Two unequal rooms joined by two doors

The hard box 0 < x < 8, 0 < y < 8 has a thin hard wall at x = 5, open for 1 < y < 2 and 3 < y < 5. Bound the lowest levels of the continuum −∇².

Bounds, including those on the lowest level's shift, are rounded outwards (lower ones down, upper ones up). Gaps, percentages and the shift come from the printed numbers.

Without the wall, the first levels are π²/32 = 0.3084 and 5π²/64 = 0.7711. With the doors shut, the first is 89π²/1600 = 0.548997. At energy E, the mode sin qy with q = mπ/8 has κ = √(q² − E), and with unit value at the wall and zero at both ends, its slope drops there by D = κ(coth 5κ + coth 3κ).

Weinstein's method lowers the levels by relaxing ψ = 0 on the wall to the single condition ∫gψ dy = 0. Take g = 1 on (0, 0.75), 3 on (0.75, 1), 6 on (2, 2.25), 4 on (2.25, 2.75), 10 on (2.75, 3), 12 on (5, 5.25) and 2 on (5.25, 8), so that G = ∫g sin qy dy = [1 + 2 cos(3q/4) − 3 cos(q) + 6 cos(2q) − 2 cos(9q/4) + 6 cos(11q/4) − 10 cos(3q) + 12 cos(5q) − 10 cos(21q/4) − 2 cos(8q)]/q. At E = 0.502:

m | κ | D | G | G²/D ≤
1 | 0.589735i | −3.1375 | 10.7956 | −37.14
2 | 0.3389 | 0.8035 | −0.331 | 0.14
3 | 0.9412 | 1.889 | 4.282 | 9.71
4 | 1.4019 | 2.804 | −1.818 | 1.18
5 | 1.831 | 3.662 | −4.835 | 6.39
6 | 2.247 | 4.494 | −1.226 | 0.34
7 | 2.656 | 5.312 | 7.328 | 10.11
8 | 3.0607 | 6.121 | 1.910 | 0.60
9 | 3.4625 | 6.925 | 0.440 | 0.03
10 | 3.8625 | 7.725 | 0.768 | 0.08

The later terms add at most 7.94, for a total of at most −0.62. A negative total means that the constraint removes the one level below E, so λ₁ ≥ 0.502. From above, let ψ solve −∇²ψ = Eψ in each room. Across the doors it is piecewise linear, with 0 at the ends and 2 at 1.5, 5 at 3.5, 6 at 4 and 5 at 4.5. Its transform is F = [−4 sin(q) + 8 sin(3q/2) − 4 sin(2q) − 10 sin(3q) + 8 sin(7q/2) + 4 sin(4q) + 8 sin(9q/2) − 10 sin(5q)]/q². At E = 0.516:

m | κ | D | F | F²D ≤
1 | 0.60149i | −4.600 | 8.432 | −327.0
2 | 0.31757 | 0.7738 | 0.912 | 0.7
3 | 0.9338 | 1.875 | −6.000 | 67.5
4 | 1.3969 | 2.794 | 0.671 | 1.3
5 | 1.8274 | 3.655 | 5.508 | 110.9
6 | 2.244 | 4.488 | −0.340 | 0.6
7 | 2.6534 | 5.307 | −4.096 | 89.1
8 | 3.0584 | 6.117 | −0.811 | 4.1
9 | 3.4605 | 6.921 | 0.913 | 5.8
10 | 3.8607 | 7.721 | −0.274 | 0.6

The later terms add at most 37.5, for a total of at most −8.9. This has the sign of ∫|∇ψ|² − Eψ², so λ₁ ≤ 0.516. With several functions of each kind the sums become matrices, whose negative eigenvalues count the levels. The first row below starts afresh, with a constant g on each piece of wall and a single hat function in each door, and later rows subdivide these, most finely near the wall's tips.

functions g, ψ | λ₁ | λ₂ | λ₃ | λ₄ | λ₁'s gap/shift | time
3, 2 | 0.483 to 0.521 | 0.964 to 1.007 | 0.99 to 1.11 | 1.540 to 1.629 | 95% | 80 ms
11, 8 | 0.5058 to 0.5119 | 0.998 to 1.003 | 1.049 to 1.071 | 1.600 to 1.610 | 15% | 0.1 s
22, 16 | 0.5081 to 0.5097 | 1.000 to 1.002 | 1.057 to 1.063 | 1.603 to 1.607 | 4.0% | 0.2 s
47, 36 | 0.50881 to 0.50895 | 1.000 to 1.001 | 1.059 to 1.061 | 1.604 to 1.606 | 0.35% | 0.5 s

The shift of λ₁ from the shut room is 0.04004 to 0.04019, and the table divides by the first. That is 17% of what removing the wall would give, with 38% of it open.